A Landau-level droplet of seven bosons at L = 4 with V₀ and V₂ repulsion: bounds from pair numbers

Seven bosons in the plane are restricted to one Landau level, with orbitals of angular momentum 0, 1, 2, … and total angular momentum L = 4, which leaves 5 states. A pair of relative angular momentum m (even) has the energy V_m = 1 at m = 0, 0.5 at m = 2 and 0 beyond. Bound the least interaction energy E.

After allowing for any numerical error, bounds are rounded outwards (lower ones down, upper ones up).

The energy is Σ V_m n_m, where n_m ≥ 0 is the mean number of pairs with that m, so conditions on the n_m bound it from below. The m of the 21 pairs sum to 7/2 times the part of L that isn't in the centre of mass, so Σ m n_m ≤ 7·4/2 = 14, a mean m ≤ 2/3. The optimum, on the convex hull of V_m, is n₀ = 17.5 and n₄ = 3.5, with V₀ = 1 and V₄ = 0, so E ≥ 17.5·1 + 3.5·0 → 17.500.

The guiding-centre structure factor at wave number √x is a mean square. Averaged over directions, that says S(x) = 3.5 exp(x/2) + Σ n_m L_m(x) ≥ 0, with Laguerre's L_m. That optimum satisfies this at all 19 points tried, so nothing is gained.

From above, the best single configuration, in the orbitals 0⁵ 2² (exponents are occupations), has n₀, n₂, n₄ ≈ 15.38, 5.25, 0.38 and, from all its unrounded n_m, E ≤ 18.000. Diagonalization gives 14.27, 6.47, 0.27 and E ≤ 17.501. So the pair bound is already sharp, to within 10⁻⁶ before rounding.

For L = 1 to 6, the best of these methods, rerun at each L, put E in [21.000, 21.001], [19.250, 19.251], [18.375, 18.376], [17.500, 17.501], [16.625, 16.626], [15.750, 15.751]. So it falls strictly on reaching L = 2, 3, 4, 5 and 6, where the lowest state can't be a centre-of-mass excitation.